9 repelling beads joined by 18 springs into a circulant graph

Classical beads a to i move in a plane. Each of the springs ab, ac, ad, ai, bc, bh, bi, cd, ce, de, df, ef, eg, fg, fh, gh, gi, hi has the energy r²/2, and each of the 36 pairs of beads adds 1/r, r being their distance. Springs can cross. Enclose the lowest energy E₀.

Bounds are rounded outwards (lower ones down, upper ones up), the best c down, and energies in other dimensions up. Unless stated otherwise, gaps come from the printed bounds.

For any w > 0, 1/r ≥ m(w) − wr²/2 with m = (3/2)w^(1/3), and equality at w = 1/r³. Giving each pair a weight w leaves Σ m(w) plus a quadratic form in the positions, with the matrix Ω = L − L(w), where L is the springs' graph Laplacian and L(w) that of the weights. So Ω ⪰ 0 proves E₀ ≥ Σ m(w).

Equal weights. The degrees are 4, 4, 4, 4, 4, 4, 4, 4, 4, and det(λ − L) = λ(λ − 6)²(λ³ − 12λ² + 45λ − 51)². Its lowest nonzero root, 2.1206, must cover the eigenvalue 9w of L(w), so w = 0.2356 (rounded down) and E₀ ≥ 33.35.

Paths. There are 18, 18 pairs at graph distances D = 1, 2. Try w = c/D³. By Cauchy–Schwarz a pair's r² is at most D times the sum of r² along a shortest path, so it loads each spring there by c/D², shared equally among such paths. The loads, divided by c, are
ad ai bc bh ce df eg fh gi: 1 + 3/4 = 1.75
ab ac bi cd de ef fg gh hi: 1 + 1/4 = 1.25
Loads up to 1 keep Ω ⪰ 0, so c ≈ 0.5714. The unrounded c gives m ≈ 1.2447, 0.6224 and E₀ ≥ 33.60. Testing Ω directly allows c = 0.7114, for 36.15.

Free weights. E is convex in the Gram matrix of the beads, so its minimum in 8 dimensions is easy to find, and its unrounded distances give the best w, here rounded down.
pairs | D | r | w | m | r in 2D
ab ac bi cd de ef fg gh hi | 1 | 1.039 | 0.89 | 1.4429 | 0.78–0.82
ad ai bc bh ce df eg fh gi | 1 | 1.300 | 0.455 | 1.1537 | 1.33–1.61
ae ah bd bg cf ci dg eh fi | 2 | 1.847 | 0.158 | 0.8109 | 1.90–2.13
af ag be bf cg ch dh di ei | 2 | 2.014 | 0.122 | 0.7440 | 2.06–2.45
Ω has the diagonal 0.75, 0.75, 0.75, 0.75, 0.75, 0.75, 0.75, 0.75, 0.75, and exact elimination finds only the positive pivots 0.750, 0.734, 0.305, 0.290, 0.01, 0.01, 0.01, 0.006. So E₀ ≥ 37.36. Weights of 14 digits (<0.01 s) give 37.38, and with the best of 150 descents in 2D,
37.38 ≤ E₀ ≤ 38.64.

Relative to the upper bound, the gap is 14% with equal weights, 13% with paths, 6.4% with the best c and 3.3% with free weights. The relaxed optimum spans 4 dimensions (numerically), with Σx² = 4.40, 4.40, 0.723, 0.723 along its principal axes. The trial has Σx² = 6.04, 6.01. Of the gap, from unrounded values, 2.2% is the quadratic form Ω, and the tangents lose 97.8%, led by the rows of ab (63.3%), ad (19.7%) and af (10.1%). The best energies found in 1D (49.11) and in 3D (37.65) obey the same bound.